A ladder of bounds on the lowest ¹Σ⁺, ³Σ⁺ and ³Π levels of two electrons on charges 3/2 and 3/4 at R = 1 bohr

Two electrons move in the continuum around fixed point charges: X(1) and X(2) are a distance R apart, where R = 1. In atomic units Ĥ = h₁ + h₂ + 1/r₁₂, with h = −∇²/2 − (3/2)/r_X(1) − (3/4)/r_X(2). Energies omit the Coulomb energy among the centres, (9/8)/1 = 1.125. The point group is C∞v, of whose rotations about the z axis only multiples of 45° are used to sort the states. In each of the sectors ¹Σ⁺ (totally symmetric), ³Σ⁺ and ³Π (transforming like x), the levels are E₀ ≤ E₁ ≤ …, with each multiplet counted once. Enclose E₀.

Bounds are rounded outwards (lower ones and ρ down, upper ones up). Percentage gaps come from the printed numbers.

The simplest bound unites the centres. With the hydrogen-like g_A = −∇²/2 − 2.25/r_A, h = (2/3)g_X(1) + (1/3)g_X(2), so dropping the repulsion and filling each g's shells gives at least −5.0625 for singlets (1s²) and −3.1640625 for triplets (1s 2s). The states of h below −0.131 are counted by the eigenvalues above 1 of its Birman–Schwinger kernel. Expanding that in 1300 Sturmians, with a bound on the rest, shows that eigenvalue number 31 is at most 0.902, so there are only 30: 10×σ + 6×π + 3×δ + φ. Gaussian orbitals |i⟩ approximate those, and 5×σ + 3×π + δ more allow for correlation. Bounds on their residuals prove h ≥ Σ eᵢ|i⟩⟨i| − 0.131(1 − P), where P projects on all 43. These are the main ones used below, with their radius about the centre of charge, their mean inverse distance from each kind of centre (which shows where they sit) and their e:

orbital | √⟨r²⟩ | ⟨1/r_X(1)⟩ | ⟨1/r_X(2)⟩ | e
1σ | 1.02 | 1.58 | 1.09 | −1.8572
2σ | 2.17 | 0.66 | 0.75 | −0.7154
1π | 2.59 | 0.51 | 0.49 | −0.5976
3σ | 3.37 | 0.46 | 0.39 | −0.5373
4σ | 5.6 | 0.27 | 0.30 | −0.3027
5σ | 4.9 | 0.26 | 0.26 | −0.2856
2π | 5.0 | 0.25 | 0.25 | −0.2832
3π | 6.2 | 0.24 | 0.23 | −0.2709
4π | 9.9 | 0.14 | 0.14 | −0.1591

¹Σ⁺ has 15·16/2 (σ⊗σ) + 9·10/2 (π⊗π) + 4·5/2 (δ⊗δ) + 1·2/2 (φ⊗φ) = 176 configurations. ³Σ⁺ has 15·14/2 (σ⊗σ) + 9·8/2 (π⊗π) + 4·3/2 (δ⊗δ) = 147 configurations. ³Π has 15·9 (σ⊗π) + 9·4 (π⊗δ) + 4·1 (δ⊗φ) = 175 configurations. Without repulsion a configuration has its bare energy, the sum of its e. A state with an electron outside P is only known to lie above −1.8572 − 0.131 = −1.9882, a ceiling on every bound from these orbitals. Bazley's projection restores part of the repulsion: by Cauchy–Schwarz, 1/r₁₂ is at least the operator that is (Q r₁₂ Q)⁻¹ on a set Q of configurations and 0 elsewhere, so that replacement lowers every level.

Alone in Q, a configuration is lifted by 1/⟨r₁₂⟩, which is less than its true ⟨1/r₁₂⟩, while the others stay at their bare energies. The lowest few are:

sector | configuration | bare | ⟨r₁₂⟩ | bare + 1/⟨r₁₂⟩ | ⟨1/r₁₂⟩
¹Σ⁺ | (1σ)² | −1.8572 − 1.8572 = −3.7144 | 1.298 | −2.94 | 1.03
¹Σ⁺ | 1σ 2σ | −1.8572 − 0.7154 = −2.5726 | 2.032 | −2.08 | 0.685
¹Σ⁺ | 1σ 3σ | −1.8572 − 0.5373 = −2.3945 | 3.221 | −2.08 | 0.435
¹Σ⁺ | 1σ 4σ | −1.8572 − 0.3027 = −2.1599 | 5.260 | −1.97 | 0.273
³Σ⁺ | 1σ 2σ | −1.8572 − 0.7154 = −2.5726 | 2.366 | −2.15 | 0.504
³Σ⁺ | 1σ 3σ | −1.8572 − 0.5373 = −2.3945 | 3.280 | −2.09 | 0.357
³Σ⁺ | 1σ 4σ | −1.8572 − 0.3027 = −2.1599 | 5.296 | −1.97 | 0.239
³Σ⁺ | 1σ 5σ | −1.8572 − 0.2856 = −2.1428 | 4.676 | −1.93 | 0.254
³Π | 1σ 1π | −1.8572 − 0.5976 = −2.4548 | 2.657 | −2.08 | 0.450
³Π | 1σ 2π | −1.8572 − 0.2832 = −2.1404 | 4.726 | −1.93 | 0.250
³Π | 1σ 3π | −1.8572 − 0.2709 = −2.1281 | 5.875 | −1.96 | 0.218
³Π | 1σ 4π | −1.8572 − 0.1591 = −2.0163 | 9.339 | −1.91 | 0.140

With Q made of all configurations of the lowest orbitals (15 s in all), each sector's first two levels are bounded as follows:

orbitals | size of Q in ¹Σ⁺ | E₀ ≥ | E₁ ≥ | size of Q in ³Σ⁺ | E₀ ≥ | E₁ ≥ | size of Q in ³Π | E₀ ≥ | E₁ ≥
1 | 1 | −2.9441 | −2.5726 | 0 | −2.5726 | −2.3945 | 0 | −2.4548 | −2.1404
2 | 3 | −2.9377 | −2.3945 | 1 | −2.3945 | −2.1599 | 0 | −2.4548 | −2.1404
4 | 4 | −2.9341 | −2.3945 | 1 | −2.3945 | −2.1599 | 2 | −2.1404 | −2.1281
5 | 7 | −2.9205 | −2.1599 | 3 | −2.1599 | −2.1471 | 3 | −2.1404 | −2.1281
7 | 16 | −2.9187 | −2.1090 | 10 | −2.1468 | −2.1090 | 5 | −2.1404 | −2.1281
13 | 22 | −2.9174 | −2.1090 | 13 | −2.1462 | −2.1090 | 18 | −2.0785 | −2.0163
17 | 52 | −2.9134 | −2.0886 | 39 | −2.1447 | −2.0870 | 30 | −2.0783 | −2.0163
30 | 83 | −2.9115 | −2.0882 | 63 | −2.1443 | −2.0864 | 81 | −2.0775 | ceiling
36 | 117 | −2.8939 | −2.0852 | 93 | −2.1392 | −2.0827 | 116 | −2.0739 | ceiling
43 | 176 | −2.8346 | −2.0720 | 147 | −2.1289 | −2.0784 | 175 | −2.0683 | ceiling

For a normalized ψ of K symmetrized correlated Gaussians, λ = ⟨Ĥ⟩ is an upper bound and r = (Ĥ − λ)ψ is the residual. If λ < ρ ≤ E₁, then (Ĥ − E₀)(Ĥ − ρ) ≥ 0, which gives Temple's E₀ ≥ λ − ‖r‖²/(ρ − λ). Even with half its kinetic energy, h is certified to stay above −3.1. So with T the electrons' kinetic energy and any s > 0, Ĥ + c ≥ (T + s)/2 for c = 6.2 + s/2. Dividing the product by Ĥ + c discounts the residual's short wavelengths, and gives the weighted bound E₀ ≥ λ − μ(ρ + c)/(ρ − λ) for a certified μ ≥ 2⟨r|(T + s)⁻¹|r⟩. Both norms are rounded up far enough to cover the rounding of λ.

¹Σ⁺ has ρ = −2.072, s = 2 and c = 7.2:

K | λ | ‖r‖² | μ | Temple's bound | weighted bound | seconds
4 | −2.776 | 1.83 | 0.0579 | −5.38 | −3.198 | 0.1
8 | −2.795 | 1.32 | 0.0180 | −4.63 | −2.923 | 0.3
16 | −2.8022 | 0.679 | 0.00329 | −3.733 | −2.8254 | 0.6
32 | −2.80348 | 0.281 | 0.000453 | −3.188 | −2.80666 | 1.2
64 | −2.803658 | 0.109 | 3.39×10⁻⁵ | −2.953 | −2.803896 | 3.2
128 | −2.8036699 | 0.0325 | 2.52×10⁻⁶ | −2.8481 | −2.8036876 | 9.2
256 | −2.80367073 | 0.0226 | 3.20×10⁻⁷ | −2.8346 | −2.80367298 | 33

In the last row ρ − λ = 0.73167073, so the weighted bound subtracts 3.20×10⁻⁷·5.128/0.73167073 ≤ 0.00000225.

³Σ⁺ has ρ = −2.079, s = 2 and c = 7.2:

K | λ | ‖r‖² | μ | Temple's bound | weighted bound | seconds
4 | −2.075 | 1.21 | 0.0237 | no bound | no bound | 0.2
8 | −2.104 | 1.23 | 0.0338 | −51.4 | −9.028 | 0.5
16 | −2.1206 | 0.766 | 0.0117 | −20.6 | −3.5609 | 0.9
32 | −2.1253 | 0.420 | 0.00212 | −11.20 | −2.3598 | 2.0
64 | −2.1262 | 0.180 | 0.000224 | −5.94 | −2.1506 | 4.3
128 | −2.12630 | 0.0605 | 1.82×10⁻⁵ | −3.41 | −2.12828 | 12
256 | −2.126307 | 0.0281 | 3.20×10⁻⁶ | −2.721 | −2.126654 | 38

In the last row ρ − λ = 0.047307, so the weighted bound subtracts 3.20×10⁻⁶·5.121/0.047307 ≤ 0.000347.

³Π has ρ = −1.989, s = 2 and c = 7.2 (its Gaussians also reach ³Φ, which Bazley's bound puts above −1.9882):

K | λ | ‖r‖² | μ | Temple's bound | weighted bound | seconds
4 | −2.035 | 1.13 | 0.0292 | −26.7 | −5.343 | 0.3
8 | −2.0600 | 0.751 | 0.0108 | −12.7 | −2.8527 | 0.7
16 | −2.0653 | 0.409 | 0.00221 | −7.43 | −2.2163 | 1.5
32 | −2.0663 | 0.195 | 0.000283 | −4.59 | −2.0854 | 3.0
64 | −2.06642 | 0.0660 | 4.43×10⁻⁵ | −2.919 | −2.06941 | 6.8
128 | −2.066434 | 0.0367 | 1.01×10⁻⁵ | −2.541 | −2.067114 | 19
256 | −2.066437 | 0.0295 | 3.22×10⁻⁶ | −2.448 | −2.066654 | 60

In the last row ρ − λ = 0.077437, so the weighted bound subtracts 3.22×10⁻⁶·5.211/0.077437 ≤ 0.000217.

Here are the lower bounds together. In brackets is each one's gap to the best upper bound, relative to the ionization energy (the ion's ground energy, from a separate trial function, less this level's upper bound: −1.857 + 2.803 = 0.946 for ¹Σ⁺, −1.857 + 2.126 = 0.269 for ³Σ⁺, −1.857 + 2.066 = 0.209 for ³Π).

method | ¹Σ⁺ | ³Σ⁺ | ³Π
united centres | −5.063 (239%) | −3.165 (386%) | −3.165 (526%)
bare | −3.7144 (96%) | −2.5726 (166%) | −2.4548 (186%)
Bazley, one configuration | −2.9441 (15%) | −2.3945 (100%) | −2.1404 (35%)
Bazley, 43 orbitals | −2.8346 (3.3%) | −2.1289 (0.96%) | −2.0683 (0.89%)
Temple | −2.8346 (3.3%) | −2.721 (221%) | −2.448 (183%)
weighted | −2.80367298 (0.00024%) | −2.126654 (0.13%) | −2.066654 (0.10%)
E₀ ∈ | [−2.80367298, −2.80367073] | [−2.126654, −2.126307] | [−2.066654, −2.066437]

³Σ⁺ − ¹Σ⁺ is in [0.67701673, 0.67736598], and the first row whose bound on ³Σ⁺ proves that order is "bare". ³Π − ¹Σ⁺ is in [0.73701673, 0.73723598], and the first row whose bound on ³Π proves that order is "bare". Adding 1.125 for the centres puts ³Σ⁺ above −1.002, at least 0.404 above separated centres with one 1s electron on a charge 3/2 and one 1s electron on a charge 3/4 (−9/8 − 9/32 = −1.40625). The lowest triplet is ³Σ⁺, as the same methods give ³Π ≥ −2.066654 and at least −1.9882 in every other sector. The last trial functions have these means, which are not bounds (Σ runs over the electrons, and equivalent centres are averaged):

state | kinetic energy | r₁₂ | 1/r₁₂ | Σ1/r_X(1) | Σ1/r_X(2)
¹Σ⁺ | 2.000 | 1.64 | 0.796 | 2.711 | 2.043
³Σ⁺ | 1.714 | 3.26 | 0.375 | 2.020 | 1.580
³Π | 1.534 | 3.87 | 0.316 | 1.899 | 1.423